Free energy of the Ising antiferromagnet on a two-dimensional net with coordination 5 and 6

The infinite net has sites A, B and C in each cell (x,y). The bonds are A–B, A–B(−1,0), A–C, A–C(0,−1), A–C(1,−1), B–B(0,1), B–C, B–C(1,0) and their translates, where a bare letter means cell 0. Each site has a spin + or −, and δᵢⱼ is 1 for equal spins and 0 otherwise. The Boltzmann weight has a factor (2/3)^δᵢⱼ for each bond. Up to a shift of the energy's zero, that is H = −ΣJσᵢσⱼ with βJ = −0.203. Z sums these weights on a box of N sites with free boundaries. Bound p = lim (ln Z)/N, which is −βf per site.

Bounds are rounded outwards (lower ones down, upper ones up). Gaps and percentages come from the printed numbers.

The best product state found is uniform. By Gibbs–Bogoliubov, p is at least any state's entropy plus its mean log weight, here ln 2 + (4/3) ln(2/3), so p ≥ 0.1525.

Order the sites by y, then x, then letter, and write the weight as a product of one factor W per site, which depends on that site and on a few earlier ones, its shield. Summing over the last site turns its W into a number R(shield), and so on backwards, so each site multiplies Z by between min R and max R. Moving a positive factor from some sites in one W to their translates in another leaves p unchanged, and can make R more even. Each site is numbered 0, and its shield 1, 2, … is the first k of its list, but always includes those before the semicolon, with which it interacts.
A: B(−1,0), C(1,−1), C(0,−1); B(0,−1), C(2,−1), C(−1,0), B(1,−1), B(−2,0), C(3,−1), C(−2,0), B(2,−1)
B: A, B(0,−1); C(2,−1), C(1,−1), B(−1,0), B(1,−1), C(−1,0), C(3,−1), B(−2,0), B(2,−1), C(−2,0)
C: B, A, B(−1,0); C(−1,0), B(−2,0), C(−2,0), C(2,−1), B(1,−1), C(1,−1), B(−3,0), C(3,−1)
Shield states are listed up to reversing all spins.

With nothing moved, only the sites that interact with site 0 matter.
A: W = (2/3)^(δ₀₁ + δ₀₂ + δ₀₃), so R(+++) = 8/27 + 1 = 35/27, R(++−) = R(+−+) = R(+−−) = 4/9 + 2/3 = 10/9.
B: W = (2/3)^(δ₀₁ + δ₀₂), so R(++) = 4/9 + 1 = 13/9, R(+−) = 2×2/3 = 4/3.
C: W = (2/3)^(δ₀₁ + δ₀₂ + δ₀₃), so R(+++) = 8/27 + 1 = 35/27, R(++−) = R(+−+) = R(+−−) = 4/9 + 2/3 = 10/9.
Hence 10/9 × 4/3 × 10/9 ≤ e^(3p) ≤ 35/27 × 13/9 × 35/27, and 0.166 ≤ p ≤ 0.296.

At k = 2, move factors from 2,3 of C to 0,1 of A and 1,2 of C to 0,1 of B.
A: W = (2/3)^(δ₀₁ + δ₀₂ + δ₀₃) · (10/9)^δ₀₁, so R(+++) = 80/243 + 1 = 323/243, R(++−) = R(+−+) = 40/81 + 2/3 = 94/81, R(+−−) = 20/27 + 4/9 = 32/27.
B: W = (2/3)^(δ₀₁ + δ₀₂) · (10/9)^δ₀₁, so R(++) = 40/81 + 1 = 121/81, R(+−) = 20/27 + 2/3 = 38/27.
C: W = (2/3)^(δ₀₁ + δ₀₂ + δ₀₃) · (9/10)^(δ₁₂ + δ₂₃), so R(+++) = 6/25 + 81/100 = 21/20, R(++−) = R(+−−) = 2/5 + 3/5 = 1, R(+−+) = 4/9 + 2/3 = 10/9.
Hence 94/81 × 38/27 × 1 ≤ e^(3p) ≤ 323/243 × 121/81 × 10/9, and 0.163 ≤ p ≤ 0.264.

At k = 4, move factors from 1,2 of A to 0,3 of B; 1,3 of A to 0,4 of B; 2,3 of A to 0,4 of C; 1,2 of B to 0,4 of A; 2,3 of C to 0,1 of A and 1,2 of C to 0,1 of B.
A: W = (2/3)^(δ₀₁ + δ₀₂ + δ₀₃) · (15/16)^(δ₁₂ + δ₁₃) · (12/13)^δ₂₃ · (20/19)^δ₀₄ · (12/11)^δ₀₁, so R(++++) = 0.276 + 0.811 = 1.087, R(+++−) = 0.262 + 0.854 = 1.116, R(++−+) = R(+−++) = 0.478 + 0.625 = 1.103, R(++−−) = R(+−+−) = 0.4545 + 0.6579 ≈ 1.112, R(+−−+) = 0.707 + 0.410 = 1.117, R(+−−−) = 0.671 + 0.432 = 1.103.
B: W = (2/3)^(δ₀₁ + δ₀₂) · (16/15)^(δ₀₃ + δ₀₄) · (19/20)^δ₁₂ · (12/11)^δ₀₁, so R(++++) = 0.524 + 0.950 = 1.474, R(+++−) = R(++−+) = 0.4913 + 1.0133 ≈ 1.505, R(++−−) = 0.460606 + 1.080889 ≈ 1.541, R(+−++) = 0.827 + 0.667 = 1.494, R(+−+−) = R(+−−+) = 0.776 + 0.711 = 1.487, R(+−−−) = 0.727 + 0.759 = 1.486.
C: W = (2/3)^(δ₀₁ + δ₀₂ + δ₀₃) · (13/12)^δ₀₄ · (11/12)^(δ₁₂ + δ₂₃), so R(++++) = 0.270 + 0.840 = 1.110, R(+++−) = 0.249 + 0.910 = 1.159, R(++−+) = R(+−−−) = 0.441 + 0.611 = 1.052, R(++−−) = R(+−−+) = 0.407 + 0.662 = 1.069, R(+−++) = 0.481 + 0.667 = 1.148, R(+−+−) = 0.4444 + 0.7222 ≈ 1.167.
Hence, rounding outwards, 1.087 × 1.474 × 1.052 ≤ e^(3p) ≤ 1.117 × 1.542 × 1.167, and 0.174 ≤ p ≤ 0.233.

At k = 5, move factors from 1,2 of A to 0,3 of B; 1,3 of A to 0,4 of B; 2,3 of A to 0,4 of C; 1,2 of B to 0,4 of A; 2,3 of C to 0,1 of A; 1,2 of C to 0,1 of B and 1,3 of C to 0,5 of B.
A: W = (2/3)^(δ₀₁ + δ₀₂ + δ₀₃) · (16/17)^(δ₁₂ + δ₁₃) · (13/14)^δ₂₃ · (26/25)^δ₀₄ · (13/12)^δ₀₁, so R(+++++) = R(++++−) = 0.2746 + 0.8225 ≈ 1.097, R(+++−+) = R(+++−−) = 0.264 + 0.855 = 1.119, R(++−−+) = R(++−−−) = R(+−+−+) = R(+−+−−) = 0.453 + 0.653 = 1.106, R(+−−++) = R(+−−+−) = 0.697 + 0.413 = 1.110, R(+−−−+) = R(+−−−−) = 0.671 + 0.429 = 1.100, and otherwise R = 1.099.
B: W = (2/3)^(δ₀₁ + δ₀₂) · (17/16)^(δ₀₃ + δ₀₄ + δ₀₅) · (25/26)^δ₁₂ · (13/12)^δ₀₁, so R(+++++) = 0.555 + 0.962 = 1.517, R(++++−) = R(+++−+) = R(++−++) = 1.544, R(+++−−) = R(++−+−) = R(++−−+) = 1.577, R(++−−−) = 0.463 + 1.153 = 1.616, R(+−+++) = 1.533, R(+−++−) = R(+−+−+) = R(+−−++) = 1.524, R(+−+−−) = R(+−−+−) = R(+−−−+) = 1.520, R(+−−−−) = 1.522.
C: W = (2/3)^(δ₀₁ + δ₀₂ + δ₀₃) · (14/13)^δ₀₄ · (12/13)^(δ₁₂ + δ₂₃) · (16/17)^δ₁₃, so R(+++++) = R(++++−) = 0.256 + 0.802 = 1.058, R(+++−+) = R(+++−−) = 0.2376 + 0.8636 ≈ 1.101, R(++−−+) = R(++−−−) = R(+−−++) = R(+−−+−) = 0.410 + 0.663 = 1.073, R(+−+++) = R(+−++−) = 0.4505 + 0.6275 = 1.078, R(+−+−+) = R(+−+−−) = 0.418 + 0.676 = 1.094, and otherwise R = 1.057.
Hence, rounding outwards, 1.097 × 1.516 × 1.057 ≤ e^(3p) ≤ 1.120 × 1.617 × 1.102, and 0.188 ≤ p ≤ 0.231.

Next, arbitrary moved factors are optimized for each side separately, the lower one by a local search. The upper bound is then the Markov entropy decomposition, which replaces the entropy per site by that of a site given its shield. Gaps are relative to Δ = p − 0.1525, the gain over uniformly random states, which is 0.0517 at the midpoint of the best bounds.
k | shield states | p ≥ | p ≤ | gap/Δ | time
2 | 10 | 0.166 | 0.257 | 176% | 0.08 s
3 | 12 | 0.166 | 0.245 | 153% | 0.07 s
4 | 24 | 0.187 | 0.224 | 72% | 0.08 s
5 | 48 | 0.197 | 0.212 | 29% | 0.1 s
7 | 192 | 0.2025 | 0.2058 | 6.4% | 0.1 s
9 | 768 | 0.2035 | 0.2049 | 2.7% | 0.6 s
11 | 3,072 | 0.20402 | 0.20433 | 0.60% | 16 s

Adding C(2,−1) for A, B(−1,0) for B and B(−2,0) for C at k = 5 divides the gap by 2.5, while adding C(2,−1) for B at k = 3 removes 13% of it. The Bethe approximation, 0.2070, lies 5.2% of Δ above the best upper bound. At k = 7, the upper bound is 0.296 with nothing moved, no better with one-site factors, 0.2061 with pairs, no better with triples and 0.2058 with four-site factors, as with all factors.

The local distribution that attains the k = 11 upper bound has, uncertified, ⟨δᵢⱼ⟩ = 0.405, against 0.500 in the product state. With the weight (2/3)^(δᵢⱼ) changed to w^(δᵢⱼ), w = 100/153 gives p ≤ 0.18309 and w = 17/25 gives p ≤ 0.22582. As p is convex in ln w, with slope (8/3)⟨δᵢⱼ⟩, chords to p ≥ 0.20402 prove 0.396 ≤ ⟨δᵢⱼ⟩ ≤ 0.413, averaged over bonds. For the entropy s = p − (8/3)⟨δᵢⱼ⟩ ln(2/3) that means 0.632 ≤ s ≤ 0.651, out of ln 2 = 0.693.